Single positivity conditions for spinless fermions on a graph of six sites and eight bonds

The c are fermion operators, and n = c†c. There are N particles. Enclose the lowest eigenvalue E₀ of
  H = 4n₁n₂ + 4n₁n₃ + 4n₂n₄ + 4n₃n₄ + 4n₃n₅ + 4n₃n₆ + 4n₄n₅ + 4n₄n₆ + (c†₁c₂ + c†₁c₃ + c†₂c₄ + c†₃c₄ − c†₃c₅ − c†₃c₆ − c†₄c₅ − c†₄c₆ + h.c.); N = 2

Bounds are rounded outwards (lower ones down, upper ones up). Percentages come from the rounded numbers as printed.

H is unchanged by complex conjugation and the site permutations (5 6) and (1 2)(3 4). Average the ground state over the group that these generate, and write ≃ between operators that then have equal means. Then H ≃ 2c†₁c₂ + 4c†₁c₃ + 2c†₃c₄ − 8c†₃c₅ + 4n₁n₂ + 8n₁n₃ + 4n₃n₄ + 16n₃n₅. The aim is to write this as a constant plus positive multiples of operators P with ⟨P⟩ ≥ 0. Below, |A|² is A†A. The standard conditions D, Q and G are A†A for A made of cc, c†c† and c†c, while T1 and T2 are A†A + AA† for ccc and c†cc.

With inequalities on single sites and bonds, the operators are
  P₁ = 2 − Σn ≃ 2 − 2n₁ − 2n₃ − 2n₅ (mean 0)
  P₂ = n₁n₂ (D)
  P₃ = |n₁(1 − n₂) + c†₁c₂|² = n₁ + n₂ − 2n₁n₂ + (c†₁c₂ + h.c.) ≃ 2n₁ + 2c†₁c₂ − 2n₁n₂
  P₄ = n₁n₃ (D)
  P₅ = |n₁(1 − n₃) + c†₁c₃|² = n₁ + n₃ − 2n₁n₃ + (c†₁c₃ + h.c.) ≃ n₁ + n₃ + 2c†₁c₃ − 2n₁n₃
  P₆ = n₃n₄ (D)
  P₇ = (1 − n₃)(1 − n₄) = 1 − n₃ − n₄ + n₃n₄ ≃ 1 − 2n₃ + n₃n₄ (Q)
  P₈ = |n₃(1 − n₄) + c†₃c₄|² = n₃ + n₄ − 2n₃n₄ + (c†₃c₄ + h.c.) ≃ 2n₃ + 2c†₃c₄ − 2n₃n₄
  P₉ = n₃n₅ (D)
  P₁₀ = |n₃(1 − n₅) − c†₃c₅|² = n₃ + n₅ − 2n₃n₅ − (c†₃c₅ + h.c.) ≃ n₃ + n₅ − 2c†₃c₅ − 2n₃n₅
Then H ≃ 2P₁ + 6P₂ + P₃ + 12P₄ + 2P₅ + 4P₆ + 2P₇ + P₈ + 24P₉ + 4P₁₀ − 6, so E₀ ≥ −6.

Allowing triangles too, the new operators are
  P₁₁ = |c₃ + c₄ − 2c₅|² = n₃ + n₄ + 4n₅ + (c†₃c₄ − 2c†₃c₅ − 2c†₄c₅ + h.c.) ≃ 2n₃ + 4n₅ + 2c†₃c₄ − 8c†₃c₅
Then H ≃ 2P₁ + 6P₂ + P₃ + 12P₄ + 2P₅ + 4P₆ + 16P₉ + P₁₁ − 4, so E₀ ≥ −4.

For an upper bound, take the state (unnormalized; a ket lists its sites' occupations, and its own creation operators stand in the order of those sites):
  |110000⟩ − |101000⟩ − 3|100100⟩ − 3|100010⟩ − 3|100001⟩ + 3|011000⟩ + |010100⟩ + 3|010010⟩ + 3|010001⟩ + |001100⟩ on sites 1, 2, 3, 4, 5 and 6, with ⟨c†₁c₂⟩ = −12/29, ⟨c†₁c₃⟩ = ⟨c†₂c₄⟩ = −3/29, ⟨c†₃c₄⟩ = 3/29, ⟨c†₃c₅⟩ = ⟨c†₃c₆⟩ = ⟨c†₄c₅⟩ = ⟨c†₄c₆⟩ = 6/29, ⟨n₁n₂⟩ = ⟨n₁n₃⟩ = ⟨n₂n₄⟩ = ⟨n₃n₄⟩ = 1/58, ⟨n₃n₅⟩ = ⟨n₃n₆⟩ = ⟨n₄n₅⟩ = ⟨n₄n₆⟩ = 0
This gives 2·(−12/29) + 4·(−3/29) + 2·(3/29) − 8·(6/29) = −78/29 from the hopping and 16·(1/58) = 8/29 from the interaction. So ⟨H⟩ = −70/29 ≤ −2.4137.

Hence −4 ≤ E₀ ≤ −2.4137, a gap of 59% of the energy that the trial state gains by hopping (2.690). Numerically (uncertified) E₀ ≈ −2.6298, so the lower bound has 86% of the slack.